Proving Temple's hypothesis for ¹Σ⁺ and ³Σ⁺ in two electrons on three charges 1/2 (line with spacings R and 3R/2, R = 2.5 bohr)

Two electrons move in the continuum around fixed point charges: X(1), X(2) and X(3) lie on a line in that order, with spacings R and 3R/2, where R = 2.5. In atomic units Ĥ = h₁ + h₂ + 1/r₁₂, with h = −∇²/2 − (1/2)/r_X(1) − (1/2)/r_X(2) − (1/2)/r_X(3). Energies omit the Coulomb energy among the centres, (1/4)/2.5 + (1/4)/3.75 + (1/4)/6.25 ≈ 0.207. The point group is C∞v, of whose rotations about the z axis only multiples of 45° are used to sort the states. In each of the sectors ¹Σ⁺ (totally symmetric) and ³Σ⁺, the levels are E₀ ≤ E₁ ≤ …, with each multiplet counted once. How much repulsion must a bound on E₁ keep for Temple's inequality to bound E₀?

Bounds are rounded outwards (lower ones and ρ down, upper ones up). Gaps and widths come from the printed numbers, and the gaps are rounded up.

For a normalized ψ of K symmetrized correlated Gaussians, λ = ⟨Ĥ⟩ is an upper bound and r = (Ĥ − λ)ψ is the residual. If λ < ρ ≤ E₁, then (Ĥ − E₀)(Ĥ − ρ) ≥ 0, which gives Temple's E₀ ≥ λ − ‖r‖²/(ρ − λ). Even with half its kinetic energy, h is certified to stay above −0.62. So with T the electrons' kinetic energy and any s > 0, Ĥ + c ≥ (T + s)/2 for c = 1.24 + s/2. Dividing the product by Ĥ + c discounts the residual's short wavelengths, and gives the weighted bound E₀ ≥ λ − μ(ρ + c)/(ρ − λ) for a certified μ ≥ 2⟨r|(T + s)⁻¹|r⟩. Both norms are rounded up far enough to cover the rounding of λ.

The states of h below −0.054 are counted by the eigenvalues above 1 of its Birman–Schwinger kernel. Expanding that in 1518 Sturmians, with a bound on the rest, shows that eigenvalue number 31 is at most 0.962, so there are only 30: 10×σ + 6×π + 3×δ + φ. Gaussian orbitals |i⟩ approximate those, and 5×σ + 3×π + δ more allow for correlation. Bounds on their residuals prove h ≥ Σ eᵢ|i⟩⟨i| − 0.054(1 − P), where P projects on all 43. These are the main ones used below, with their radius about the centre of charge, their mean inverse distance from each kind of centre (which shows where they sit) and their e:

orbital | √⟨r²⟩ | ⟨1/r_X(1)⟩ | ⟨1/r_X(2)⟩ | ⟨1/r_X(3)⟩ | e
1σ | 2.77 | 0.46 | 0.58 | 0.26 | −0.4480
2σ | 4.06 | 0.32 | 0.29 | 0.47 | −0.3135
3σ | 5.70 | 0.28 | 0.33 | 0.24 | −0.1929
4σ | 6.9 | 0.21 | 0.18 | 0.20 | −0.1509
5σ | 9.3 | 0.14 | 0.14 | 0.17 | −0.1251
6σ | 12 | 0.12 | 0.14 | 0.11 | −0.0946
7σ | 14 | 0.11 | 0.10 | 0.11 | −0.0799
8σ | 12 | 0.11 | 0.10 | 0.11 | −0.0751

Without repulsion a configuration has its bare energy, the sum of its e. A state with an electron outside P is only known to lie above −0.4480 − 0.054 = −0.5020, a ceiling on every bound from these orbitals. Bazley's projection restores part of the repulsion: by Cauchy–Schwarz, 1/r₁₂ is at least the operator that is (Q r₁₂ Q)⁻¹ on a set Q of configurations and 0 elsewhere, so that replacement lowers every level. A bound is set either by an eigenvalue of the matrix inside Q or by something left outside. Q starts from the lowest two configurations. Each later step adds the lowest one outside if that holds the bound down, and otherwise the one that gains most at that step. The first few give a certificate: with their bare energies D on a diagonal and a rounded matrix M ≥ Q r₁₂ Q, completing squares in D + M⁻¹ − x leaves as many negative ones as there are eigenvalues below x. That is done with the exact M⁻¹ and shown rounded, without terms under 0.0005, and rounding M and x can leave it a little below the table's row for the same configurations. The conclusions use each table's last row, and not these short certificates. Each table also shows how far below λ the two bounds on E₀ fall with that ρ, rounded up.

¹Σ⁺ has 15·16/2 (σ⊗σ) + 9·10/2 (π⊗π) + 4·5/2 (δ⊗δ) + 1·2/2 (φ⊗φ) = 176 configurations. With K = 256 (47 s), λ = −0.60274436, ‖r‖² = 0.000916, s = 0.2, c = 1.34 and μ = 9.18×10⁻⁷.

added to Q | its bare energy | ρ set by | ρ | ρ − λ | Temple gap | weighted gap
nothing |  | 1σ 2σ | −0.762 | −0.15925564 | no bound | no bound
(1σ)² | −0.4480 − 0.4480 = −0.8960 | 1σ 3σ | −0.641 | −0.03825564 | no bound | no bound
1σ 2σ | −0.4480 − 0.3135 = −0.7615 | (2σ)² | −0.627 | −0.02425564 | no bound | no bound
1σ 3σ | −0.4480 − 0.1929 = −0.6409 | Q's matrix | −0.611 | −0.00825564 | no bound | no bound
(2σ)² | −0.3135 − 0.3135 = −0.6270 | 1σ 4σ | −0.599 | 0.00374436 | 0.245 | 0.00018168
1σ 4σ | −0.4480 − 0.1509 = −0.5989 | 1σ 5σ | −0.574 | 0.02874436 | 0.0319 | 0.00002447
1σ 5σ | −0.4480 − 0.1251 = −0.5731 | 1σ 6σ | −0.543 | 0.05974436 | 0.0154 | 0.00001225
all 176 |  | Q's matrix | −0.506 | 0.09674436 | 0.00947 | 0.00000792

In this order it takes four configurations to lift ρ above λ. For the first four, with x = −0.502:

rows of M | rows of M⁻¹, to four decimals | diagonal of D + M⁻¹ − x
3.40  −0.44  −0.90  0.69 | 0.3149  0.0225  0.0429  −0.0324 | −0.0791
−0.44  4.02  0.67  −0.60 | 0.0225  0.2586  −0.0235  0.0235 | −0.0009
−0.90  0.67  5.45  −1.07 | 0.0429  −0.0235  0.2003  0.0350 | 0.0614
0.69  −0.60  −1.07  4.88 | −0.0324  0.0235  0.0350  0.2200 | 0.0950

The quadratic form is about 0.0950(v₄ − 0.340v₁ + 0.247v₂ + 0.368v₃)² − 0.0901(v₁ − 0.338v₂ − 0.608v₃)² + 0.0819(v₃ − 0.166v₂)² + 0.0014v₂². Outside Q nothing is below 1σ 4σ at −0.5989, so E₁ ≥ −0.5989.

³Σ⁺ has 15·14/2 (σ⊗σ) + 9·8/2 (π⊗π) + 4·3/2 (δ⊗δ) = 147 configurations. With K = 256 (42 s), λ = −0.56943340, ‖r‖² = 0.000901, s = 0.2, c = 1.34 and μ = 7.87×10⁻⁷.

added to Q | its bare energy | ρ set by | ρ | ρ − λ | Temple gap | weighted gap
nothing |  | 1σ 3σ | −0.641 | −0.07156660 | no bound | no bound
1σ 2σ | −0.4480 − 0.3135 = −0.7615 | 1σ 4σ | −0.599 | −0.02956660 | no bound | no bound
1σ 3σ | −0.4480 − 0.1929 = −0.6409 | Q's matrix | −0.577 | −0.00756660 | no bound | no bound
1σ 4σ | −0.4480 − 0.1509 = −0.5989 | 1σ 5σ | −0.574 | −0.00456660 | no bound | no bound
1σ 5σ | −0.4480 − 0.1251 = −0.5731 | 1σ 6σ | −0.543 | 0.02643340 | 0.0341 | 0.00002373
1σ 6σ | −0.4480 − 0.0946 = −0.5426 | 1σ 7σ | −0.528 | 0.04143340 | 0.0218 | 0.00001543
1σ 7σ | −0.4480 − 0.0799 = −0.5279 | 1σ 8σ | −0.524 | 0.04543340 | 0.0199 | 0.00001414
all 147 |  | ceiling | −0.502 | 0.06743340 | 0.0134 | 0.00000979

In this order it takes four configurations to lift ρ above λ. For the first four, with x = −0.478:

rows of M | rows of M⁻¹, to four decimals | diagonal of D + M⁻¹ − x
5.40  −0.36  −0.16  −0.77 | 0.1883  0.0113  0.0055  0.0152 | −0.0952
−0.36  5.82  −0.61  0.34 | 0.0113  0.1745  0.0155  −0.0053 | 0.0116
−0.16  −0.61  6.95  −0.10 | 0.0055  0.0155  0.1454  0.0015 | 0.0245
−0.77  0.34  −0.10  9.30 | 0.0152  −0.0053  0.0015  0.1090 | 0.0139

The quadratic form is about −0.0952(v₁ − 0.119v₂ − 0.058v₃ − 0.160v₄)² + 0.0248(v₃ + 0.651v₂ + 0.094v₄)² + 0.0161(v₄ − 0.309v₂)² + 0.0008v₂². Outside Q nothing is below 1σ 6σ at −0.5426, so E₁ ≥ −0.5426.

Below, E₀ is enclosed by λ and the smallest gap. Separate Ritz calculations bound E₁ from above. The width of E₀'s enclosure is given relative to the ionization energy (the ion's ground energy, from a separate trial function, less this level's upper bound: −0.448 + 0.602 = 0.154 for ¹Σ⁺, −0.448 + 0.569 = 0.121 for ³Σ⁺).

sector | leading configurations of E₀ → E₁ (uncertified) | E₀ | width | E₁ | E₁ − E₀
¹Σ⁺ | (1σ)² (67%) → 1σ 2σ (47%) | [−0.60275228, −0.60274436] | 0.0051% | [−0.506, −0.502] | [0.096, 0.101]
³Σ⁺ | 1σ 2σ (91%) → not identified | [−0.56944319, −0.56943340] | 0.0081% | [−0.502, −0.484] | [0.067, 0.086]

The second Ritz value of ψ's Gaussians, −0.482 in ³Σ⁺, is above E₁ and would be a false ρ. The lowest triplet is ³Σ⁺, as the same methods give at least −0.5020 in every other sector.